Which orbitals need the T2′ condition

Example 1: the radical C₂H₅Si (SMILES [CH2]C=[SiH2]), in the valence orbitals of 6-31G

The radical C₂H₅Si (SMILES [CH2]C=[SiH2], with its heavy atoms numbered from the left). Its nuclei are fixed at these points, in Å:
C1 −0.269 −1.723 0
C2 0.502 −0.618 0
Si −0.084 1.11 0
H4 −1.345 −1.665 0
H5 0.154 −2.713 0
H6 1.578 −0.759 0
H7 −1.491 1.452 0
H8 0.875 2.196 0
We keep 17 electrons in 17 localized ROHF/6-31G valence orbitals of the doublet, freeze 14 core electrons and leave out everything beyond the span of the intrinsic atomic orbitals (built on a minimal ANO-RCC basis). Filled in Hartree–Fock: 1 = σ(C1–C2), 2 = π(C1–C2), 3 = σ(C1–H4), 4 = σ(C1–H5), 5 = σ(C2–Si), 6 = σ(C2–H6), 7 = σ(Si–H7), 8 = σ(Si–H8). Half filled: 9 = p(Si). Empty: 10 = σ*(C1–C2), 11 = π*(C1–C2), 12 = σ*(C1–H4), 13 = σ*(C1–H5), 14 = σ*(C2–Si), 15 = σ*(C2–H6), 16 = σ*(Si–H7), 17 = σ*(Si–H8).

H is the Hamiltonian in these orbitals, defined by its integrals rounded to doubles, and E₀ is its lowest doublet energy, in this finite basis and not the continuum. Energies are in millihartree, measured from the Hartree–Fock energy, rounded to −367.41349 hartree. Hartree–Fock means the solution that our iterations reach, which need not be the lowest. Bounds are proved, rounding errors included, and other numbers are only computed. The bounds are rounded outwards, and the windows between them come from the printed numbers, as do percentages. A solve can stop short of its optimum, usually by under 0.1 millihartree, so two solves of the same program can differ slightly.

A lower bound L comes from a semidefinite program that writes H − L as a sum of squares, plus terms that vanish at this electron number and spin. The P, Q and G conditions supply the squares O†O in which O is a sum of terms a_p a_q (P), of terms a†_p a†_q (Q), or of terms a†_p a_q and a constant (G). The T2′ condition supplies (C + u)†(C + u) + (C + v)(C + v)†, whose three-body parts cancel. Here C is a sum of cubic terms a†_p a_q a_r, and u and v are sums of single annihilators. We take the state with S_z = S, and use the terms of T2′ that change S_z by ½. The dual program minimizes the energy over one- and two-electron density matrices that give the vanishing terms a zero mean and no allowed square a negative one. No real state need have these relaxed density matrices. A square's mean is a quadratic form in its coefficients, so each condition says that this form's matrix has no negative eigenvalue. To write it, we normal-order the terms with respect to Hartree–Fock, and count distinct products of spin-orbital operators as orthonormal.

An upper bound comes from a trial state, for which we try two or more choices of orbitals and starting point, suggested by a rough solve with T2′, and keep the most promising. Apart from the bound, we compute the state's second-order perturbation correction, from a random sample of its terms if there are too many to sum.

A selected-CI trial state of about 1 million determinants in localized orbitals gives E₀ ≤ −184.4, and second-order perturbation theory would lower its energy by 0.08. P, Q and G give E₀ ≥ −249.1, so the window between the bounds is 64.7 wide.

The whole T2′ matrix has rows for 17³ = 4913 index triples pqr. It gives E₀ ≥ −186.1, a window of 1.7. To see which orbitals it needs, we now allow only the triples with all three indices in a set A, and let u and v range over all orbitals. Each round tries adding each group of orbitals to A, and also loosening the rule so that a triple needs one index fewer in A, and keeps the change that gains most per new triple. We stop once we have 94% of the whole matrix's gain or 70% of its triples, or when only one group is left. A group's change in occupation is the sum of |occupation − Hartree–Fock occupation| over its orbitals.
group | orbitals | change in occupation in the trial state | in the relaxed density matrices of P, Q and G
σ(C1–C2) | 1, 10 | 0.041 | 0.059
π(C1–C2) | 2, 11 | 0.174 | 0.222
σ(C1–H4) | 3, 12 | 0.044 | 0.060
σ(C1–H5) | 4, 13 | 0.044 | 0.061
σ(C2–Si) | 5, 14 | 0.056 | 0.084
σ(C2–H6) | 6, 15 | 0.046 | 0.064
σ(Si–H7) | 7, 16 | 0.054 | 0.074
σ(Si–H8) | 8, 17 | 0.054 | 0.074
p(Si) | 9 | 0.000 | 0.002

Before trying a change, we find the lowest and the fifth-lowest eigenvalue of the enlarged T2′ matrix at the present relaxed density matrices, in thousandths. A negative eigenvalue is a violation, and any above −0.05 is shown as 0. We also find the excess pair energy: how much lower the relaxed density matrices put the mean of H's double excitations ij → ab, from occupied to empty orbitals, than the trial state does. It counts the excitations whose four indices would contain an allowed triple for the first time. We leave it out where it is negligible for every change, and altogether if the relaxed one-electron density matrix, with either none or all of the triples, is far from the trial state's.

We start with π(C1–C2) and σ(C2–Si), where the trial state changes the occupations most. That allows 4³ = 64 triples and gives E₀ ≥ −249.0, a window of 64.6.

Round 1, with A = {2, 5, 11, 14}.
change | new triples | lowest eigenvalue | fifth | excess pair energy
σ(C1–C2) | 152 | −4.0 | −3.4 | 11.8
σ(C1–H4) | 152 | −4.3 | −3.2 | 7.1
σ(C1–H5) | 152 | −4.9 | −4.0 | 6.5
σ(C2–H6) | 152 | −6.9 | −6.5 | 10.2
σ(Si–H7) | 152 | −7.9 | −3.8 | 7.2
σ(Si–H8) | 152 | −8.3 | −4.0 | 7.0
p(Si) | 61 | −5.3 | −4.2 | 0.7
looser rule | 624 | −11.6 | −10.1 | 17.3
Gains (here and below, from the unrounded bounds), largest first: looser rule 5.7, σ(C2–H6) 2.4, σ(C1–C2) 1.2, σ(Si–H8) 0.88, σ(Si–H7) 0.86, σ(C1–H5) 0.76, σ(C1–H4) 0.63, p(Si) 0.44.
We add σ(C2–H6), which allows 6³ = 216 triples and gives E₀ ≥ −246.6, a window of 62.2.

Round 2, with A = {2, 5, 6, 11, 14, 15}.
change | new triples | lowest eigenvalue | fifth | excess pair energy
σ(C1–C2) | 296 | −12.6 | −8.9 | 11.4
σ(C1–H4) | 296 | −7.3 | −5.8 | 6.7
σ(C1–H5) | 296 | −7.1 | −5.2 | 6.7
σ(Si–H7) | 296 | −14.7 | −8.4 | 7.3
σ(Si–H8) | 296 | −10.9 | −5.7 | 7.3
p(Si) | 127 | −6.0 | −5.7 | 1.0
looser rule | 1188 | −16.7 | −14.6 | 15.1
Gains, largest first: looser rule 14.4, σ(C1–C2) 7.9, σ(Si–H7) 2.5, σ(C1–H4) 2.1, σ(Si–H8) 2.0, σ(C1–H5) 1.8, p(Si) 1.1.
We add σ(C1–C2), which allows 8³ = 512 triples and gives E₀ ≥ −238.7, a window of 54.3.

Round 3, with A = {1, 2, 5, 6, 10, 11, 14, 15}.
change | new triples | lowest eigenvalue | fifth | excess pair energy
σ(C1–H4) | 488 | −14.3 | −8.1 | 10.5
σ(C1–H5) | 488 | −13.5 | −7.7 | 10.3
σ(Si–H7) | 488 | −18.7 | −9.6 | 7.1
σ(Si–H8) | 488 | −15.7 | −8.9 | 7.2
p(Si) | 217 | −7.8 | −6.9 | 1.4
looser rule | 1728 | −17.9 | −15.8 | 12.2
Gains, largest first: looser rule 17.2, σ(C1–H4) 6.8, σ(C1–H5) 6.5, σ(Si–H7) 4.4, σ(Si–H8) 4.1, p(Si) 2.5.
We add σ(C1–H4), which allows 10³ = 1000 triples and gives E₀ ≥ −231.9, a window of 47.5.

Round 4, with A = {1–3, 5, 6, 10–12, 14, 15}.
change | new triples | lowest eigenvalue | fifth | excess pair energy
σ(C1–H5) | 728 | −18.5 | −12.6 | 6.9
σ(Si–H7) | 728 | −20.4 | −10.7 | 7.1
σ(Si–H8) | 728 | −19.3 | −9.7 | 7.2
p(Si) | 331 | −9.8 | −8.2 | 1.3
looser rule | 2100 | −20.8 | −17.4 | 8.4
Gains, largest first: looser rule 21.7, σ(C1–H5) 16.3, σ(Si–H7) 5.4, σ(Si–H8) 5.2, p(Si) 4.0.
We add σ(C1–H5), which allows 12³ = 1728 triples and gives E₀ ≥ −215.6, a window of 31.2.

Round 5, with A = {1–6, 10–15}.
change | new triples | lowest eigenvalue | fifth | excess pair energy
σ(Si–H7) | 1016 | −21.1 | −11.2 | 6.9
σ(Si–H8) | 1016 | −21.2 | −10.5 | 7.0
p(Si) | 469 | −10.7 | −8.4 | 0.9
looser rule | 2160 | −17.8 | −14.9 | 4.6
Gains, largest first: looser rule 14.2, σ(Si–H7) 6.4, σ(Si–H8) 6.4, p(Si) 6.2.
We add p(Si), which allows 13³ = 2197 triples and gives E₀ ≥ −209.4, a window of 25.0.

Round 6, with A = {1–6, 9–15}.
change | new triples | lowest eigenvalue | fifth | excess pair energy
σ(Si–H7) | 1178 | −21.2 | −11.9 | 6.8
σ(Si–H8) | 1178 | −21.8 | −11.8 | 6.8
looser rule | 2028 | −18.3 | −13.3 | 4.4
Gains, largest first: looser rule 11.3, σ(Si–H8) 8.1, σ(Si–H7) 7.8.
We add σ(Si–H8), which allows 15³ = 3375 triples and gives E₀ ≥ −201.3, a window of 16.9.

So 69% of the triples gain 47.8 of the possible 63.0, or 76%.

Example 2: H₃C···CH₃···SiH₃ with C1 1.75 Å from C5 and 2.56 Å from Si (doublet), in the valence orbitals of 6-31G

The definitions and methods carry over from above, with every symbol now referring to this example.

The reacting complex H₃C···CH₃···SiH₃, with C1 1.75 Å from C5 and 2.56 Å from Si, in a straight line. Its nuclei are fixed at these points, in Å:
C1 0 −0.817 0
H2 0.535 −0.67 −0.927
H3 0.535 −0.67 0.927
H4 −1.07 −0.67 0
C5 0 −2.567 0
H6 −0.51 −2.928 0.884
H7 −0.51 −2.928 −0.884
H8 1.02 −2.928 0
Si 0 1.743 0
H10 0.689 2.23 −1.193
H11 −1.377 2.23 0
H12 0.689 2.23 1.193
We keep 21 electrons in 21 localized ROHF/6-31G valence orbitals of the doublet, freeze 14 core electrons and leave out everything beyond the span of the intrinsic atomic orbitals (built on a minimal ANO-RCC basis). Filled in Hartree–Fock: 1 = σ(C1–H2), 2 = σ(C1–H3), 3 = σ(C1–H4), 4 = σ(C1–C5), 5 = σ(C5–H6), 6 = σ(C5–H7), 7 = σ(C5–H8), 8 = σ(Si–H10), 9 = σ(Si–H11), 10 = σ(Si–H12). Half filled: 11 = sp(Si). Empty: 12 = σ*(C1–H2), 13 = σ*(C1–H3), 14 = σ*(C1–H4), 15 = σ*(C1–C5), 16 = σ*(C5–H6), 17 = σ*(C5–H7), 18 = σ*(C5–H8), 19 = σ*(Si–H10), 20 = σ*(Si–H11), 21 = σ*(Si–H12).

Energies are in millihartree, measured from the Hartree–Fock energy, rounded to −369.69480 hartree.

A selected-CI trial state of about 500,000 determinants in localized orbitals gives E₀ ≤ −198.9, and second-order perturbation theory would lower its energy by 0.40. P, Q and G give E₀ ≥ −265.0, so the window between the bounds is 66.1 wide.

The whole T2′ matrix has rows for 21³ = 9261 index triples pqr. It gives E₀ ≥ −200.5, a window of 1.6. To see which orbitals it needs, we now allow only the triples with at least one index in a set A, and let u and v range over all orbitals. Each round tries adding each group of orbitals to A, and keeps the change that gains most. Where two tries are the same up to symmetry, we may solve just one.
group | orbitals | change in occupation in the trial state | in the relaxed density matrices of P, Q and G
σ(C1–H2) | 1, 12 | 0.045 | 0.062
σ(C1–H3) | 2, 13 | 0.045 | 0.062
σ(C1–H4) | 3, 14 | 0.045 | 0.062
σ(C1–C5) | 4, 15 | 0.091 | 0.122
σ(C5–H6) | 5, 16 | 0.044 | 0.060
σ(C5–H7) | 6, 17 | 0.044 | 0.060
σ(C5–H8) | 7, 18 | 0.044 | 0.060
σ(Si–H10) | 8, 19 | 0.051 | 0.067
σ(Si–H11) | 9, 20 | 0.051 | 0.067
σ(Si–H12) | 10, 21 | 0.051 | 0.067
sp(Si) | 11 | 0.000 | 0.003

Round 1, with A empty.
change | new triples | lowest eigenvalue | fifth | excess pair energy
σ(C1–H2) | 2402 | −25.0 | −16.4 | 14.1
σ(C1–H3) | 2402 | −25.0 | −16.4 | 14.1
σ(C1–H4) | 2402 | −25.0 | −16.4 | 14.1
σ(C1–C5) | 2402 | −24.5 | −15.2 | 23.0
σ(C5–H6) | 2402 | −18.2 | −16.4 | 13.4
σ(C5–H7) | 2402 | −18.2 | −16.4 | 13.4
σ(C5–H8) | 2402 | −18.2 | −16.4 | 13.4
σ(Si–H10) | 2402 | −26.8 | −20.9 | 8.8
σ(Si–H11) | 2402 | −26.8 | −20.9 | 8.8
σ(Si–H12) | 2402 | −26.8 | −20.9 | 8.8
sp(Si) | 1261 | −10.6 | −8.3 | 5.1
Gains (here and below, from the unrounded bounds), largest first: σ(C1–C5) 16.3, σ(C1–H2) 12.1, σ(C1–H3) 12.1, σ(C1–H4) 12.1, σ(C5–H6) 11.0, σ(C5–H7) 11.0, σ(C5–H8) 11.0, σ(Si–H10) 9.1, σ(Si–H11) 9.1, σ(Si–H12) 9.1, sp(Si) 3.7.
We add σ(C1–C5), which allows 21³ − 19³ = 2402 triples and gives E₀ ≥ −248.7, a window of 49.8.

Round 2, with A = {4, 15}.
change | new triples | lowest eigenvalue | fifth | excess pair energy
σ(C1–H2) | 1946 | −18.1 | −10.9 | 6.1
σ(C1–H3) | 1946 | −18.0 | −10.9 | 6.1
σ(C1–H4) | 1946 | −18.0 | −10.9 | 6.1
σ(C5–H6) | 1946 | −14.0 | −10.1 | 4.3
σ(C5–H7) | 1946 | −14.0 | −10.1 | 4.3
σ(C5–H8) | 1946 | −14.0 | −10.1 | 4.3
σ(Si–H10) | 1946 | −24.7 | −19.2 | 7.6
σ(Si–H11) | 1946 | −24.6 | −19.2 | 7.6
σ(Si–H12) | 1946 | −24.7 | −19.2 | 7.6
sp(Si) | 1027 | −10.9 | −8.1 | 3.8
Gains, largest first: σ(C1–H4) 11.3, σ(C1–H2) 11.3, σ(C1–H3) 11.3, σ(C5–H6) 10.8, σ(C5–H7) 10.8, σ(C5–H8) 10.8, σ(Si–H10) 9.6, σ(Si–H11) 9.6, σ(Si–H12) 9.6, sp(Si) 6.3.
We add σ(C1–H4), which allows 21³ − 17³ = 4348 triples and gives E₀ ≥ −237.4, a window of 38.5.

Round 3, with A = {3, 4, 14, 15}.
change | new triples | lowest eigenvalue | fifth | excess pair energy
σ(C1–H2) | 1538 | −11.9 | −5.7 | 2.5
σ(C1–H3) | 1538 | −11.9 | −5.7 | 2.5
σ(C5–H6) | 1538 | −13.4 | −9.5 | 4.0
σ(C5–H7) | 1538 | −13.4 | −9.5 | 4.0
σ(C5–H8) | 1538 | −13.0 | −9.4 | 3.9
σ(Si–H10) | 1538 | −23.6 | −18.1 | 7.2
σ(Si–H11) | 1538 | −22.0 | −17.9 | 7.1
σ(Si–H12) | 1538 | −23.5 | −18.1 | 7.2
sp(Si) | 817 | −10.5 | −7.6 | 3.3
Gains, largest first: σ(C5–H6) 10.1, σ(C5–H7) 10.1, σ(C5–H8) 9.9, σ(Si–H10) 9.3, σ(Si–H12) 9.3, σ(Si–H11) 9.2, σ(C1–H2) 6.0, σ(C1–H3) 6.0, sp(Si) 5.7.
We add σ(C5–H6), which allows 21³ − 15³ = 5886 triples and gives E₀ ≥ −227.3, a window of 28.4.

Round 4, with A = {3–5, 14–16}.
change | new triples | lowest eigenvalue | fifth | excess pair energy
σ(C1–H2) | 1178 | −10.5 | −5.2 | 2.2
σ(C1–H3) | 1178 | −11.2 | −5.3 | 2.2
σ(C5–H7) | 1178 | −9.6 | −3.9 | 1.6
σ(C5–H8) | 1178 | −9.0 | −3.9 | 1.5
σ(Si–H10) | 1178 | −22.2 | −17.4 | 7.0
σ(Si–H11) | 1178 | −20.7 | −17.2 | 6.9
σ(Si–H12) | 1178 | −22.2 | −17.4 | 7.0
sp(Si) | 631 | −10.2 | −7.2 | 3.0
Gains, largest first: σ(Si–H12) 9.1, σ(Si–H10) 9.1, σ(Si–H11) 9.0, σ(C1–H3) 5.5, sp(Si) 5.4, σ(C1–H2) 5.3, σ(C5–H7) 4.2, σ(C5–H8) 4.0.
We add σ(Si–H12), which allows 21³ − 13³ = 7064 triples and gives E₀ ≥ −218.2, a window of 19.3.

So 76% of the triples gain 46.8 of the possible 64.5, or 73%.

Example 3: the radical CH₅OSi (SMILES CO[SiH2]), in the valence orbitals of 6-31G

The definitions and methods carry over from above, with every symbol now referring to this example.

The radical CH₅OSi (SMILES CO[SiH2]). Its nuclei are fixed at these points, in Å:
C −0.231 −1.595 0
O 0.522 −0.413 0
Si −0.003 1.121 0
H4 −0.865 −1.652 −0.888
H5 0.464 −2.435 0
H6 −0.865 −1.652 0.888
H7 −0.742 1.458 −1.21
H8 −0.742 1.458 1.21
We keep 19 electrons in 17 localized ROHF/6-31G valence orbitals of the doublet, freeze 14 core electrons and leave out everything beyond the span of the intrinsic atomic orbitals (built on a minimal ANO-RCC basis). Filled in Hartree–Fock: 1 = σ(C–O), 2 = σ(C–H4), 3 = σ(C–H5), 4 = σ(C–H6), 5 = sp(O), 6 = p(O), 7 = σ(O–Si), 8 = σ(Si–H7), 9 = σ(Si–H8). Half filled: 10 = sp(Si). Empty: 11 = σ*(C–O), 12 = σ*(C–H4), 13 = σ*(C–H5), 14 = σ*(C–H6), 15 = σ*(O–Si), 16 = σ*(Si–H7), 17 = σ*(Si–H8).

Energies are in millihartree, measured from the Hartree–Fock energy, rounded to −404.42585 hartree.

A selected-CI trial state of about 1 million determinants in localized orbitals gives E₀ ≤ −142.1, and second-order perturbation theory would lower its energy by 0.08. P, Q and G give E₀ ≥ −191.2, so the window between the bounds is 49.1 wide.

The whole T2′ matrix has rows for 17³ = 4913 index triples pqr. It gives E₀ ≥ −143.3, a window of 1.2. To see which orbitals it needs, we now allow only the triples with all three indices in a set A, and let u and v range over all orbitals. Each round tries adding each group of orbitals to A, and also loosening the rule so that a triple needs one index fewer in A, and keeps the change that gains most per new triple. Where two tries are the same up to symmetry, we may solve just one.
group | orbitals | change in occupation in the trial state | in the relaxed density matrices of P, Q and G
σ(C–O) | 1, 11 | 0.053 | 0.073
σ(C–H4) | 2, 12 | 0.046 | 0.061
σ(C–H5) | 3, 13 | 0.046 | 0.061
σ(C–H6) | 4, 14 | 0.046 | 0.061
sp(O) | 5 | 0.007 | 0.018
p(O) | 6 | 0.008 | 0.022
σ(O–Si) | 7, 15 | 0.032 | 0.058
σ(Si–H7) | 8, 16 | 0.049 | 0.062
σ(Si–H8) | 9, 17 | 0.049 | 0.062
sp(Si) | 10 | 0.002 | 0.012

We start with σ(C–O) and σ(Si–H8), where the trial state changes the occupations most. That allows 4³ = 64 triples and gives E₀ ≥ −191.2, a window of 49.1.

Round 1, with A = {1, 9, 11, 17}.
change | new triples | lowest eigenvalue | fifth | excess pair energy
σ(C–H4) | 152 | −5.6 | −3.5 | 5.6
σ(C–H5) | 152 | −5.5 | −3.6 | 5.2
σ(C–H6) | 152 | −6.5 | −3.7 | 5.7
sp(O) | 61 | −0.9 | −0.4 | 1.7
p(O) | 61 | −3.9 | −0.9 | 2.8
σ(O–Si) | 152 | −4.8 | −2.8 | 5.9
σ(Si–H7) | 152 | −7.2 | −6.3 | 4.5
sp(Si) | 61 | −5.5 | −1.3 | 0.6
looser rule | 624 | −9.9 | −5.7 | 9.3
Gains (here and below, from the unrounded bounds), largest first: looser rule 3.1, σ(Si–H7) 0.97, σ(C–H6) 0.74, σ(C–H4) 0.66, σ(C–H5) 0.66, σ(O–Si) 0.48, sp(Si) 0.18, p(O) 0.08, sp(O) 0.01.
We add σ(Si–H7), which allows 6³ = 216 triples and gives E₀ ≥ −190.2, a window of 48.1.

Round 2, with A = {1, 8, 9, 11, 16, 17}.
change | new triples | lowest eigenvalue | fifth | excess pair energy
σ(C–H4) | 296 | −8.1 | −3.9 | 5.8
σ(C–H5) | 296 | −7.0 | −3.8 | 5.4
σ(C–H6) | 296 | −8.1 | −3.9 | 5.8
sp(O) | 127 | −1.8 | −1.2 | 2.4
p(O) | 127 | −5.2 | −4.1 | 3.3
σ(O–Si) | 296 | −7.2 | −6.6 | 8.6
sp(Si) | 127 | −8.7 | −7.9 | 1.3
looser rule | 1188 | −13.6 | −11.9 | 11.1
Gains, largest first: looser rule 9.4, σ(O–Si) 3.1, sp(Si) 2.6, p(O) 1.1, σ(C–H4) 0.96, σ(C–H6) 0.96, σ(C–H5) 0.83, sp(O) 0.33.
We add sp(Si), which allows 7³ = 343 triples and gives E₀ ≥ −187.5, a window of 45.4.

Round 3, with A = {1, 8–11, 16, 17}.
change | new triples | lowest eigenvalue | fifth | excess pair energy
σ(C–H4) | 386 | −10.0 | −4.5 | 5.9
σ(C–H5) | 386 | −8.8 | −4.5 | 5.5
σ(C–H6) | 386 | −10.0 | −4.5 | 5.9
sp(O) | 169 | −2.7 | −1.9 | 2.5
p(O) | 169 | −6.0 | −4.9 | 3.3
σ(O–Si) | 386 | −9.7 | −8.5 | 7.3
looser rule | 1470 | −12.5 | −10.5 | 10.4
Gains, largest first: looser rule 10.4, σ(O–Si) 6.7, p(O) 1.9, σ(C–H4) 1.4, σ(C–H6) 1.4, σ(C–H5) 1.2, sp(O) 0.80.
We add σ(O–Si), which allows 9³ = 729 triples and gives E₀ ≥ −180.8, a window of 38.7.

Round 4, with A = {1, 7–11, 15–17}.
change | new triples | lowest eigenvalue | fifth | excess pair energy
σ(C–H4) | 602 | −11.4 | −5.1 | 6.2
σ(C–H5) | 602 | −11.8 | −5.9 | 5.4
σ(C–H6) | 602 | −11.4 | −5.1 | 6.2
sp(O) | 271 | −3.7 | −2.3 | 2.4
p(O) | 271 | −5.4 | −3.8 | 3.2
looser rule | 1944 | −9.7 | −8.7 | 8.0
Gains, largest first: looser rule 11.6, p(O) 3.8, σ(C–H4) 2.7, σ(C–H5) 2.7, σ(C–H6) 2.7, sp(O) 2.3.
We add p(O), which allows 10³ = 1000 triples and gives E₀ ≥ −177.0, a window of 34.9.

Round 5, with A = {1, 6–11, 15–17}.
change | new triples | lowest eigenvalue | fifth | excess pair energy
σ(C–H4) | 728 | −13.1 | −5.7 | 5.5
σ(C–H5) | 728 | −12.3 | −5.9 | 5.5
σ(C–H6) | 728 | −13.1 | −5.7 | 5.5
sp(O) | 331 | −3.8 | −2.5 | 2.2
looser rule | 2100 | −9.1 | −7.9 | 5.5
Gains, largest first: looser rule 9.8, σ(C–H4) 3.6, σ(C–H6) 3.6, sp(O) 3.5, σ(C–H5) 3.0.
We add sp(O), which allows 11³ = 1331 triples and gives E₀ ≥ −173.6, a window of 31.5.

Round 6, with A = {1, 5–11, 15–17}.
change | new triples | lowest eigenvalue | fifth | excess pair energy
σ(C–H4) | 866 | −14.9 | −7.1 | 5.2
σ(C–H5) | 866 | −14.1 | −6.5 | 4.9
σ(C–H6) | 866 | −14.9 | −7.1 | 5.2
looser rule | 2178 | −9.4 | −7.9 | 3.8
Gains, largest first: looser rule 8.7, σ(C–H4) 4.5, σ(C–H6) 4.5, σ(C–H5) 4.0.
We add σ(C–H4), which allows 13³ = 2197 triples and gives E₀ ≥ −169.0, a window of 26.9.

Round 7, with A = {1, 2, 5–12, 15–17}.
change | new triples | lowest eigenvalue | fifth | excess pair energy
σ(C–H5) | 1178 | −16.5 | −8.2 | 10.0
σ(C–H6) | 1178 | −17.1 | −8.6 | 10.2
looser rule | 2028 | −13.0 | −10.4 | 8.2
Gains, largest first: looser rule 13.7, σ(C–H6) 9.4, σ(C–H5) 8.8.
We add σ(C–H6), which allows 15³ = 3375 triples and gives E₀ ≥ −159.6, a window of 17.5.

So 69% of the triples gain 31.6 of the possible 47.9, or 66%.